Free energy of a mixed-spin Heisenberg cluster of seven sites

Quantum spins a, b, c, e, f of size 1 and d, g of size 3/2 have H = ΣJ S·S′ = a·b + a·e + a·f + b·c + b·f + c·d + c·f + d·e + e·g. With ħ and Boltzmann's constant 1, bound F = −T ln Z at T = 2.

Bounds are rounded outwards (lower ones down, upper ones up), and the gaps between them come from the printed numbers.

There are 3⁵ × 4² = 3888 states. With X = S(S + 1) = 2 and 15/4, the means mₙ of Hⁿ over them are m₁ = 0, m₂ = ΣJ²XX′/3 = (6×2² + 3×2×(15/4))/3 = 31/2 and, with two triangles, abf and bcf, m₃ = (2/3)ΣΠ(JX) − ΣJ³XX′/6 = (2/3)(2×8) − (93/2)/6 = 35/12. Exact integer traces give the next ones as 46043/72, 205225/432, 33458945/864, 305766559/5184.

Adding angular momenta, (a·b + a·f + b·f) ≥ −3, e·(a + d + g) ≥ −5 and c·(b + d + f) ≥ −9/2, so H ≥ −25/2. Parallel spins give the ceiling 21/2.

Z/3888 is the mean over the spectrum of φ(x) = exp(−(1/2)x), whose derivatives alternate in sign. A Gauss, Radau or Lobatto rule replaces the spectrum by a few weighted nodes with the same first K moments. It fixes none, one or both of those two ends as nodes, and the others are the roots of an orthogonal polynomial. By Hermite's remainder it overestimates Z if it has a node at −25/2, and otherwise underestimates it.
K = 2: Radau gives (62/687) φ(−25/2) + (625/687) φ(31/25) ≈ 46.75 + 0.49, so F ≥ −24.242.
   Radau gives (441/503) φ(−31/21) + (62/503) φ(21/2) ≈ 1.834 + 0.001, so F ≤ −17.745.
K = 3: Lobatto gives 0.04425 φ(−25/2) + 0.8786 φ(−0.2930) + 0.07719 φ(21/2) ≈ 22.92 + 1.02 + 0.0004, so F ≥ −22.883.
   Gauss, from the roots of 186x² − 35x − 2883, gives 0.51195 φ(−3.8440) + 0.48805 φ(4.0322) ≈ 3.499 + 0.065, so F ≤ −19.073.
K = 4: Radau, from the roots of 79851x² − 194435x − 1015223, gives 0.016014 φ(−25/2) + 0.6244 φ(−2.550) + 0.3596 φ(4.985) ≈ 8.30 + 2.23 + 0.03, so F ≥ −21.246.
   Radau, from the roots of 103536x² + 281925x − 1159873, gives 0.3500 φ(−4.975) + 0.6163 φ(2.252) + 0.03367 φ(21/2) ≈ 4.211 + 0.200 + 0.0002, so F ≤ −19.499.
K = 5: Lobatto, from the roots of x² + 0.69914x − 11.796, gives 0.0080548 φ(−25/2) + 0.45761 φ(−3.8018) + 0.5097 φ(3.103) + 0.02468 φ(21/2) ≈ 4.172 + 3.062 + 0.108 + 0.0001, so F ≥ −20.519.
   Gauss, from the roots of x³ − 0.7763x² − 41.11x + 9.117, gives 0.20737 φ(−6.1497) + 0.62298 φ(0.2211) + 0.16965 φ(6.705) ≈ 4.489 + 0.558 + 0.006, so F ≤ −19.771.
K = 6: Radau, from the roots of x³ − 3.5742x² − 34.298x + 44.689, gives 0.003825 φ(−25/2) + 0.30200 φ(−5.0237) + 0.5763 φ(1.203) + 0.1179 φ(7.395) ≈ 1.981 + 3.723 + 0.316 + 0.003, so F ≥ −20.123.
   Radau, from the roots of x³ + 3.5565x² − 29.313x − 39.423, gives 0.1321 φ(−6.956) + 0.5446 φ(−1.225) + 0.3078 φ(4.625) + 0.01548 φ(21/2) ≈ 4.279 + 1.005 + 0.030 + 8×10⁻⁵, so F ≤ −19.872.

Twenty traces took 15 s. Gaps are relative to −T ln 3888 − F, which is 3.40 at the last row's midpoint, and some odd K are skipped.
K | F ≥ | F ≤ | gap
6 | −20.123 | −19.872 | 7.4%
7 | −19.990 | −19.912 | 2.3%
8 | −19.948 | −19.926 | 0.65%
9 | −19.9352 | −19.9300 | 0.15%
10 | −19.9324 | −19.9311 | 0.038%
12 | −19.931503 | −19.931456 | 0.0014%
14 | −19.9314690 | −19.9314675 | 4.4×10⁻⁵%
For the lower bound at K = 6, the bond-by-bond floor −39/2 gives −20.841, and the floor −10.01 from a certified diagonalization gives −20.011.

The susceptibility has χT = tr M²e^(−H/T)/Z, with M = ΣSᶻ. The same rules bound that trace, on the spectrum weighted by M², and it is divided by the opposite bound on Z. The mean of M² over all states is ΣX/3 = 35/6, that of M²H is (2/9)ΣJXX′ = 31/3, and higher powers of H give 12137/108, 109031/216, 2452975/432, 94098989/2592. With K = 12:
T | F ≥ | F ≤ | χT ≥ | χT ≤
8 | −67.080 | −67.079 | 4.708 | 4.709
4 | −34.919 | −34.918 | 3.890 | 3.891
2 | −19.932 | −19.931 | 2.925 | 2.926
1 | −13.72 | −13.69 | 2.18 | 2.30
1/2 | −12.02 | −11.32 | 0.44 | 11.09